How a Zeeman field on C6 polarizes the rest of 1,2-oxaborine

1,2-Oxaborine, C₄H₅BO, is the planar ring O–BH–CH–CH–CH–CH, numbered 1 to 6 in that order. The ring atoms lie on a circle in the yz plane, with z pointing from its centre to O1 and numbers increasing from +z towards +y, and outside bonds are radial. It has O1–B2 = 1.39, B2–C3 = 1.53, C3–C4 = 1.38, C4–C5 = 1.43, C5–C6 = 1.37, C6–O1 = 1.33, B–H = 1.19 and C–H = 1.09 Å. Ĥ is the Coulomb Hamiltonian of 6 π electrons (36 more are frozen) in 6 orbitals: π₁² π₂² π₃² of Hartree–Fock (RHF) in cc-pVDZ, and the 3 virtual π combinations closest to the STO-3G space. Its rounded integrals define a finite-basis problem, not the continuum one. Energies are in Eh, with totals counted from E(RHF) = −253.974 Eh. The Fock levels are π₁ −0.606 (66% on O1), π₂ −0.424 (36% on C4), π₃ −0.318 (32% on C3), π₄ 0.184 (30% on C4), π₅ 0.263 (41% on B2) and π₆ 0.430 (25% on C3). Percentages are uncertified weights of orbitals on atoms and, below, of vectors in excitations i → a of the RHF determinant (only the largest are listed).

ψ is the lowest of 175 ¹A′ states (in Cs), with energy E₀. Let O_b be the π spin S_z on atom b, in Löwdin-orthogonalized projections of the valence STO-3G functions. Adding −εO_a to Ĥ, where a is C6, changes ⟨O_b⟩ by εR_b to first order. Bound R_b, first when b is C5. Bounds are rounded outwards. Widths are taken from the printed bounds; other table entries, intermediate steps and diagnostics use unrounded values.

As an exception, the self-response's ratio to the uncoupled one comes from the printed numbers. Its range is rounded outwards.

R_b = 2⟨f|K⁻¹|g⟩, where K = Ĥ − E₀, and f and g are O_aψ and O_bψ, both triplets. An untimed diagonalization, then verified, supplies ψ and the gap in K ⪰ Δ for each symmetry in which f has a part:
symmetry | states | lowest state | Δ | f consists of | ‖f‖ | ‖g‖ | ⟨f, g⟩
³A′ | 189 | 72% π₃ → π₄ | 0.178 | 23% π₃ → π₅ and 22% π₃ → π₄ | 0.4011 | 0.3976 | −0.123

For any x and y, with residuals r = f − Kx and s = g − Ky, J = ⟨f, y⟩ + ⟨x, s⟩ is off by ⟨r|K⁻¹|s⟩. As ‖2K⁻¹ − 1/Δ‖ ≤ 1/Δ, R_b lies in 2J + (⟨r, s⟩ ± ‖r‖‖s‖)/Δ (Barnsley–Robinson). With x = y = 0 this is (−0.1230 ± 0.4011×0.3976)/0.178 ≈ [−1.59, 0.21]. Taking x = f/ω, with f's mean excitation energy ω = 0.278, and y likewise, gives −0.9813 + (−0.02031 ± 0.2064×0.1649)/0.178 ≈ [−1.29, −0.90]. Later rows make J stationary in larger spaces: the span of O_cψ over all atoms c, or excitations of the determinant. Widths are relative to the uncertified R_b = −1.10.
x and y | dimension | ms | 2J | centre shift | ± | R_b | relative width | R_a
x = y = 0 | 0 | 0.9 | 0 | −0.691 | 0.896 | [−1.59, 0.21] | 164% | [0.00, 1.81]
x ∝ f, y ∝ g | 1 | 1 | −0.981 | −0.114 | 0.191 | [−1.29, −0.90] | 35% | [1.15, 1.64]
span of all O_cψ | 5 | 1 | −1.019 | −0.118 | 0.134 | [−1.28, −1.00] | 25% | [1.25, 1.59]
singles | 9 | 1 | −0.908 | −0.473 | 0.56 | [−1.95, −0.82] | 103% | [1.11, 2.29]
up to doubles | 54 | 2 | −0.938 | −0.459 | 0.496 | [−1.90, −0.90] | 91% | [1.19, 2.21]
up to triples | 135 | 2 | −1.1014 | −0.0149 | 0.0186 | [−1.135, −1.097] | 3.5% | [1.370, 1.412]
up to quadruples | 180 | 2 | −1.103 | −0.0073 | 0.0075 | [−1.118, −1.102] | 1.5% | [1.373, 1.389]

The 5 vectors made from the correlated ψ give an interval 3.6 times narrower than the 54 excitations of the determinant.

For all atoms, beside the uncertified sum over uncoupled RHF orbitals:
b | bonds from C6 | ⟨f, g⟩ | uncoupled | x ∝ f, y ∝ g | span of all O_cψ | up to quadruples | first of all the trial spaces to fix the sign
C6 | 0 | 0.1609 | 0.374 | [1.15, 1.64] | [1.25, 1.59] | [1.373, 1.389] | x ∝ f, y ∝ g
O1 | 1 | −0.0255 | −0.038 | [−0.21, 0.01] | [−0.17, 0.00] | [−0.081, −0.067] | up to triples
C5 | 1 | −0.1230 | −0.258 | [−1.29, −0.90] | [−1.28, −1.00] | [−1.118, −1.102] | x ∝ f, y ∝ g
B2 | 2 | 0.0029 | −0.007 | [−0.08, 0.16] | [−0.07, 0.13] | [0.024, 0.038] | up to triples
C4 | 2 | 0.0121 | 0.004 | [0.03, 0.44] | [0.13, 0.44] | [0.256, 0.271] | x ∝ f, y ∝ g
C3 | 3 | −0.0273 | −0.075 | [−0.66, −0.23] | [−0.68, −0.35] | [−0.499, −0.483] | x ∝ f, y ∝ g

The signs provably alternate with the number of bonds. The uncoupled estimate has the wrong sign at B2. By the best bounds on R_a, the self-response is 3.67 to 3.72 times the uncoupled one.